The magnetization curve of the spin-½ Heisenberg trimerized chain

Each cell n ∈ ℤ has spins aₙ, bₙ and cₙ of length ½ (ħ = 1), and

H = H₀ − h Sᶻ_total, with H₀ = Σₙ [aₙ·bₙ + bₙ·cₙ + 2 cₙ·aₙ₊₁].

Bound M, the ground state's Sᶻ per cell, for h ≥ 0.

Bounds on energies, M and h are rounded outwards (lower ones down, upper ones up). Widths come from the printed bounds.

Let e(h) be the ground-state energy per cell. At h = 2.25, the translates of

K = 0.2 a₁·b₁ + 0.8 a₂·b₂ + 0.3 b₁·c₁ + 0.7 b₂·c₂ + 1.3 c₁·a₂ + 0.7 c₂·a₃ − 0.1 aᶻ₁ − 1.55 aᶻ₂ − 0.6 aᶻ₃ − 0.5 bᶻ₁ − 1.75 bᶻ₂ − 1.2 cᶻ₁ − 1.05 cᶻ₂

add up to H. The lowest sectors of K begin at −2.7603 for total Sᶻ = ½ (35 states), −2.746 for 3/2 (21), −2.676 for 5/2 (7) and −2.375 for 7/2 (1). So e(2.25) ≥ −2.761.

Below, L ≤ e comes in the same way from clusters of up to ten spins, with the best added operator that cancels between translates. These are separate certificates, which are not printed, and L(2.25) = −2.74726 improves on the bound from K. A matrix-product state with ⟨H₀⟩ ≤ ε and magnetization m (both rounded safely) gives e ≤ U = ε − hm, rounded up. Reversing all spins shows that M ≥ 0 for h > 0. A ground state at h is a trial state at h′, so (h′ − h)M ≤ U(h) − L(h′), and the best h′ on each side gives the last column. A cluster certificate proves M = 1.5 for h > 2.781.

h | ε | m | U | L | proved M
0 | −1.8544 | 0 | −1.8544 | −1.875 | within ±0.11
0.25 | −1.8417 | 0.0988 | −1.8664 | −1.881 | 0 to 0.22
0.5 | −1.7919 | 0.2288 | −1.9063 | −1.92 | 0.10 to 0.37
0.75 | −1.62208 | 0.5 | −1.99708 | −1.99722 | 0.30 to 0.51
1 | −1.62208 | 0.5 | −2.12208 | −2.12222 | 0.49944 to 0.50015
1.25 | −1.62208 | 0.5 | −2.24708 | −2.24723 | 0.49972 to 0.50018
1.5 | −1.62208 | 0.5 | −2.37208 | −2.37223 | 0.49981 to 0.50024
1.75 | −1.62208 | 0.5 | −2.49708 | −2.49724 | 0.49986 to 0.50036
2 | −1.62208 | 0.5 | −2.62208 | −2.62225 | 0.49988 to 0.50072
2.25 | −1.62208 | 0.5 | −2.74708 | −2.74726 | 0.499 to 0.567
2.5 | −0.9961 | 0.7547 | −2.8828 | −2.8887 | 0.54 to 1.01
2.75 | 0.3541 | 1.2668 | −3.1296 | −3.134 | 0.96 to 1.49
3 | 1 | 1.5 | −3.5 | −3.5 | 1.5

The trial energy −1.62208 − 0.5h exceeds L(0.75) by at most 0.00014 and L(2.25) by at most 0.00018, so 0.5 − 0.00014/(h − 0.75) ≤ M ≤ 0.5 + 0.00018/(2.25 − h) in between. For 1.125 ≤ h ≤ 1.875, this keeps M within 0.49962 to 0.50048, where 1/2 is 1/3 of saturation. The trial state at h = 0.75 has, averaged over n, ⟨aᶻₙ⟩ = 0.029, ⟨bᶻₙ⟩ = 0.443, ⟨cᶻₙ⟩ = 0.029, ⟨aₙ·bₙ⟩ = −0.121, ⟨bₙ·cₙ⟩ = −0.121 and ⟨cₙ·aₙ₊₁⟩ = −0.690.

At h = 1.5, the rows 0.75 and 2.25 give (−1.99722 + 2.37208)/0.75 ≤ M ≤ (−2.37208 + 2.74726)/0.75. That interval depends on the cluster (a run of sites in the order a₁, b₁, c₁, a₂, …) as follows. The row a₁…a₃ beats the −2.761 of K on the same cluster, because K has only simple weights and no other added operator.

best of up to three clusters of each length, by the sum of both L | L(0.75) | L(2.25) | M(1.5) | width, as a part of saturation | time
b₁…b₂ | −2.017 | −2.852 | 0.47 to 0.64 | 11% | 0.04 s
a₁…b₂ | −2.016 | −2.764 | 0.474 to 0.523 | 3.3% | 0.06 s
b₁…a₃ | −2.0061 | −2.7553 | 0.487 to 0.511 | 1.6% | 0.08 s
a₁…a₃ | −2.0005 | −2.74901 | 0.4954 to 0.5026 | 0.48% | 0.2 s
a₁…b₃ | −1.9982 | −2.74782 | 0.4985 to 0.5010 | 0.17% | 0.3 s
a₁…c₃ | −1.99781 | −2.74781 | 0.4990 to 0.5010 | 0.13% | 0.9 s
first table (up to 10 spins) | −1.99722 | −2.74726 | 0.49981 to 0.50024 | 0.029% | 9 s

The rounded table can't prove an exactly flat plateau, but it limits how wide one can be. A state of magnetization M has ⟨H₀⟩ ≥ L + hM for every row of the first table. To be a ground state it must lie at or below every trial energy, which is possible only between the fields listed here for chosen values of M.

M | ⟨H₀⟩ ≥ | lowest h | highest h
0 | −1.875 | 0 | (−1.8417 + 1.875)/0.0988 ≤ 0.34
1/2 | −1.62222 | (−1.62222 + 1.7919)/(0.5 − 0.2288) ≥ 0.62 | (−0.9961 + 1.62222)/(0.7547 − 0.5) ≤ 2.46
1 | −0.384 | (−0.384 + 0.9961)/(1 − 0.7547) ≥ 2.49 | (0.3541 + 0.384)/(1.2668 − 1) ≤ 2.77